Casimir inequalities for the spin-½ Heisenberg period-three chain

Each cell n ∈ ℤ has spins aₙ, bₙ and cₙ of length ½ (ħ = 1), and

H = Σₙ [2 aₙ·bₙ − 2 bₙ·cₙ + cₙ·aₙ₊₁].

Bound the ground-state energy per cell, e, in exact rationals by adding angular momenta.

Bounds and percentage ranges are rounded outwards (lower ends down, upper ends up), but a fraction's decimal after ≈ is rounded to the nearest. The gap and percentages come from the printed bounds.

Averaged over n, let x = ⟨aₙ·bₙ⟩, y = ⟨bₙ·cₙ⟩ and z = ⟨cₙ·aₙ₊₁⟩, so that e = 2x − 2y + z. A block here is two groups of spins, with one coupling inside each and one between them. The pairs in a group of total length A add up to [A(A + 1) − Σs(s + 1)]/2, and groups of lengths A ≥ B have a scalar product in [−B(A + 1), AB]. A block's lowest level is a linear inequality on the means, and a linear program combines these.

Single bonds give x ≥ −3/4, y ≤ 1/4 and z ≥ −3/4, so e ≥ −3/2 − 1/2 − 3/4 = −11/4 = −2.75.

Blocks of three spins:
- a₂·(c₁ + b₂) ≥ −½×(1 + 1), so x + z ≥ −1 (the last optimum had −3/2).
Then e = x + (x + z) − 2y ≥ −3/4 − 1 − 1/2 = −9/4 = −2.25. An optimal point is x = −3/4, y = 1/4, z = −1/4. Such blocks of four, five or six gain nothing in x, y and z alone.

All two-group blocks of up to six among seven consecutive spins (ordered a₁, b₁, c₁, a₂, …), with 18 unknowns, stay at −9/4.

From above, take products of blocks in which two groups at full length are coupled to their least total spin. The projection theorem gives the moments, and a bond between blocks has their product. Periods of 1, 2 and 3 cells were searched.
- Single spins, repeated every cell: point a₁ up and b₁, c₁ down. Then x = −1/4, y = 1/4 and z = −1/4, so e ≤ −5/4 = −1.25.
- Pairs, repeated every cell: couple a₁ with b₁ to a singlet, so that ⟨a₁·b₁⟩ = −3/4; point c₁ up. Then x = −3/4, y = 0 and z = 0, so e ≤ −3/2 = −1.5.
- Up to five spins, repeated every cell: couple c₁ + b₂ (spin 1) with a₂ to total spin ½, pointing up, so that, for example, ⟨c₁·a₂⟩ = −1/2, ⟨cᶻ₁⟩ = 1/3 and ⟨aᶻ₂⟩ = −1/6. Then x = −1/2, y = 1/9 and z = −1/2, so e ≤ −31/18 ≈ −1.7222.

Numerically, locally translation-invariant density matrices on 11 spins certify e ≥ −1.90944 (2 s for the best cluster tried), and a matrix-product state of bond dimension 32 certifies e ≤ −1.90935 (0.8 s). The gap between the rational bounds −9/4 and −31/18 is 0.528, about 28% of |e| ≈ 1.90935. By the numerical bounds, the rational lower bound's own error is 64 to 65% of that gap.

The matrix-product state has x = −0.615, y = 0.190 and z = −0.300 (uncertified). Its excess over −9/4 is the sum of each inequality's slack times its multiplier:

inequality | slack | multiplier | product
x ≥ −3/4 | 0.135 | 1 | 0.135
x + z ≥ −1 | 0.085 | 1 | 0.085
y ≤ 1/4 | 0.060 | 2 | 0.120

These products, from the rounded means, add up to 0.340.

With coupling J on the z bonds, e = 2x − 2y + Jz. The inequalities above give:

J | optimal x, y, z | e ≥
0 to 2 | −3/4, 1/4, −1/4 | −2 − (1/4)J
2 to 8 | −1/4, 1/4, −3/4 | −1 − (3/4)J